Stability against breakup of t t d̄ μ⁻

Four point charges move in continuous three-dimensional space, with H = Σ pᵢ²/2mᵢ + Σᵢ<ⱼ qᵢqⱼ/rᵢⱼ and ħ = 1. Particles 1 to 4 are t, t, d̄, μ⁻, with charges +1, +1, −1, −1 and masses 26.58, 26.58, 17.75, 1 in muon masses, so that energies are in muonic hartree. Only Coulomb forces act, and nothing decays. E is the bottom of the spectrum, at zero total momentum, with identical particles symmetric in space. Labels such as 13 name groups of particles. Is there a bound state, and by how much?

All bounds are rounded outwards (lower ones down, upper ones up), with T and the required −V rounded up. Percentages come from the printed numbers and, except the first trial function's, are rounded down.

By the HVZ theorem the continuum starts at the lowest breakup into two fragments. A trial energy proves binding only against lower bounds on those. A fragment with no attraction counts as 0, and a pair with attraction −g/r and ν = 1/mᵢ + 1/mⱼ has −g²/(2ν). Triples are bounded below by a verified local energy (Barta) or by their pairs. Upper bounds come from Gaussians or from their own breakups. Rounded outwards:
13 (t d̄), 23: g = 1, ν = 1/26.58 + 1/17.75, energy [−5.3214, −5.3213]
14 (t μ⁻), 24: g = 1, ν = 1/26.58 + 1, energy [−0.4819, −0.4818]
123 (t t d̄): [−5.6303, −5.6030], at least 5.2% below its pair 13
124 (t t μ⁻): [−0.5480, −0.5463], at least 13% below its pair 14
134 (t d̄ μ⁻), 234: [−5.3280, −5.3213], not shown to be below its pair 13

The breakups, up to symmetry, are:
fragments | their charges | energy
13 + 24 | 0, 0 | [−5.8033, −5.8031]
123 + 4 | +1, −1 | [−5.6303, −5.6030]
134 + 2 | −1, +1 | [−5.3280, −5.3213]
124 + 3 | +1, −1 | [−0.5480, −0.5463]
12 + 34 | +2, −2 | 0
The lowest is 13 + 24.

A first trial function is exp(−Σ aᵢⱼrᵢⱼ²), with a₁₃ = a₂₃ = 13, a₁₄ = a₂₄ = 0.13 and the rest zero. Its kinetic energy is (3/2)Σaν ≈ (3/2)(2 × 13 × 0.09396 + 2 × 0.13 × 1.038) ≈ 4.07. Each ⟨1/r⟩ is √(8/(πΩ)), where Ω is the pair's resistance in a network of conductances aᵢⱼ: Ω₁₂ = 0.1523, Ω₁₃ = Ω₂₃ = 0.07654, Ω₁₄ = Ω₂₄ = 3.884, Ω₃₄ = 3.885. The potential energy is 4.089 − 2 × 5.768 − 2 × 0.8097 + 0.8096 ≈ −8.26. The total, about −4.19, is 28% short of −5.8033.

Sums of such Gaussians, symmetrized and with every aᵢⱼ locally optimized as a random search adds terms, under a growing cap on their widths, give in ball arithmetic the upper bounds U. Margins are relative, and rounded down.
Gaussians | U | margin below −5.8033 | seconds
1 | −5.09 | −12.3% | 0.05
3 | −5.81 | 0.115% | 0.2
8 | −6.03 | 3.90% | 0.7
20 | −6.0788 | 4.74% | 2.3
60 | −6.0883 | 4.91% | 6.5
200 | −6.0889 | 4.92% | 23

U first passes −5.8033 with three Gaussians. The system is bound, by at least 0.285. A separate splitting of H into triples gives E ≥ −6.592, so the binding energy is at most 0.789.

In the last trial state (⟨1/r⟩ is rounded so as to raise the energy, and ⟨r⟩ is uncertified):
pairs | qᵢqⱼ | ⟨1/r⟩ | ⟨r⟩ | ⟨r⟩ of the pair alone
12 | +1 | 3.4376 | 0.378 | –
13, 23 | −1 | 7.3236 | 0.248 | 0.141
14, 24 | −1 | 0.94568 | 1.56 | 1.56
34 | +1 | 0.92313 | 1.57 | –
Its potential energy is thus V ≤ −12.177, and its kinetic energy is found to be T ≤ 31.117/m₁ + 31.117/m₂ + 58.175/m₃ + 0.47020/m₄. For other masses the same state, best dilated, gives E ≤ −V²/(4T). That proves binding if it's below each breakup whose fragments don't have opposite charges, since a 1/r tail binds any that do. For example:
change | T | E ≤ | those breakups ≥ | verdict
m₁ × 0.8 | 6.3818 | −5.808 | −5.799 (14 + 23) | bound
m₁ × 1.25 | 5.8550 | −6.331 | −6.267 (13 + 24) | bound
m₃ × 0.8 | 6.9085 | −5.365 | −5.110 (13 + 24) | bound
m₃ × 1.25 | 5.4336 | −6.822 | −6.529 (13 + 24) | bound
m₄ × 0.8 | 6.2066 | −5.972 | −5.710 (13 + 24) | bound
m₄ × 1.25 | 5.9951 | −6.183 | −5.919 (13 + 24) | bound
m₁ and m₂ × 0.8 | 6.6744 | −5.554 | −5.315 (13 + 24) | bound
m₁ and m₂ × 1.25 | 5.6208 | −6.595 | −6.271 (13 + 24) | bound
At the original masses it's enough that −V ≥ 11.889 > √(4 × 6.0891 × 5.8033). The repulsions add up to at most 4.361 and can only raise thresholds, so they could all be 6.6% stronger.

Suppose that only one level of the trial state's symmetry lay below ρ = −5.8033, which isn't proved. With the state's variance of 0.623 and ρ − U ≥ 0.285, Temple's inequality would give E ≥ −6.088972 − 0.623/0.285 ≥ −8.28, no better than −6.592. A further calculation, which weights the residual by the inverse kinetic energy (Lehmann and Goerisch), would give −6.089860. Without the hypothesis, this shows only that some level lies between that value and ρ.